Temple's bound with a proved gap for a 12-site piece of the triangular lattice in the Hubbard model

The sites, with one orbital each, lie on a triangular grid:

             1
   2   3   4   5
 6   7   8       9  10
          11  12

The 17 nearest-neighbour bonds are 2–3–4–5, 6–7–8, 9–10, 11–12, 1–4, 1–5, 2–6, 2–7, 3–7, 3–8, 4–8, 5–9, 8–11 and 9–12. The Hamiltonian is H = −t Σ hᵢⱼ + U Σ nᵢ↑nᵢ↓, where hᵢⱼ = Σσ (c†ᵢσ cⱼσ + h.c.) hops along a bond. Here t = −1 and U = 4, so energies are in units of |t|.

With three electrons and total spin 1/2, this finite lattice model has 572 multiplets, with energies E₀ ≤ E₁ ≤ …. We bound E₀ from both sides, using only products of the Hamiltonian with vectors.

Bounds are rounded outwards: lower ones (including Temple's ρ) down, and upper ones (the mean energies) up. Differences and percentages come from the printed numbers.

Temple's inequality says that a state with mean energy m and variance σ² gives E₀ ≥ m − σ²/(ρ − m), provided that m < ρ ≤ E₁. It follows from ⟨(H − E₀)(H − ρ)⟩ ≥ 0. A Ritz value for E₁ is an upper bound, so it can't serve as ρ. But the repulsion is positive, so no level Eⱼ falls as U grows, and at U = 0 all are known. The one-electron levels are −2.2215, −1.8242, −1.7271, −1 (twice), −0.6360, −0.3074, 0.3621, 1.2303, 1.5250, 2.2463 and 3.3525. Listing their occupations from the lowest up, the free doublets begin:

level | occupations | energy
E₀ | 21 | −6.2672
E₁ | 201 | −6.1701
E₂ | 12 | −5.8699
E₃–E₄ | 111 | −5.7728
E₅ | 102 | −5.6757

The free E₁ gives ρ = −6.171, but at U = 4 the best trial state has m = −5.947197, which is above it. So start from E₂ ≥ −5.870 and raise U in steps, with the start and the steps planned from the numerical low spectrum up to the final U. Eⱼ ≥ x means that at most j levels lie below x, so finding i of them in a window under x leaves at most j − i below the window, there and at all larger U. Residuals verify each value to 10⁻⁴ (<0.01 s in all, without the planning).

U | known | eigenvalues found below that | conclusion
1.85 | E₂ ≥ −5.870 | −5.8738 | E₁ ≥ −5.874

So ρ = −5.874 is valid at U = 4. The trial states are Lanczos vectors grown from the free ground doublet, which has Σ⟨nᵢ↑nᵢ↓⟩ = 0.00007 + 0.00009 + 0.00588 + 0.05176 + 0.01438 + 0.00227 + 0.01697 + 0.03535 + 0.02878 + 0.00137 + 0.01694 + 0.01666 = 0.19052, and so m ≈ −6.2672 + 4×0.19052. The tridiagonal matrix begins with −5.51, 2.15, −0.06, 1.70, 0.73 on its diagonal and 1.57, 2.92, 3.25, 3.63 beside it. Lehmann's bound is Temple's for the vector of the same Krylov space that makes it highest. Widths are shares of the 0.442 that m gains in all.

Lanczos steps | m ≥ E₀ | σ² | ρ − m | Temple | width | Lehmann | width
0 | −5.505 | 2.47 | −0.369 | no bound | – | no bound | –
1 | −5.815 | 0.319 | −0.059 | no bound | – | no bound | –
2 | −5.88098 | 0.1413 | 0.00698 | −26.2 | 4597% | −24.5 | 4212%
3 | −5.9066 | 0.0610 | 0.0326 | −7.78 | 424% | −7.21 | 295%
4 | −5.9208 | 0.0436 | 0.0468 | −6.86 | 212% | −6.40 | 108%
6 | −5.934 | 0.0140 | 0.060 | −6.17 | 53% | −6.04 | 24%
8 | −5.939 | 0.00855 | 0.065 | −6.08 | 32% | −5.980 | 9.3%
10 | −5.9431 | 0.00703 | 0.0691 | −6.05 | 24% | −5.964 | 4.7%
12 | −5.945 | 0.00285 | 0.071 | −5.986 | 9.3% | −5.957 | 2.7%
15 | −5.9469 | 0.000806 | 0.0729 | −5.958 | 2.5% | −5.9501 | 0.72%
20 | −5.947197 | 0.0000134 | 0.073197 | −5.94739 | 0.044% | −5.94731 | 0.026%

Taking E₀ ≈ −5.947197, after 10 steps the upper bound is off by 0.0041 and Temple's by 0.10. The inequality allows the admixed states to sit at ρ, 0.0732 above E₀, while their typical excitation energy σ²/(m − E₀) is 0.00703/0.0041 ≈ 1.7. The numerical E₁ ≈ −5.741 in place of ρ would narrow Temple's last bracket by a factor of 2.82. Temple's last bound is −5.94739, and Lehmann's best gives −5.94731 ≤ E₀ ≤ −5.947197. This doublet is nondegenerate, with the next at least 0.073197 higher.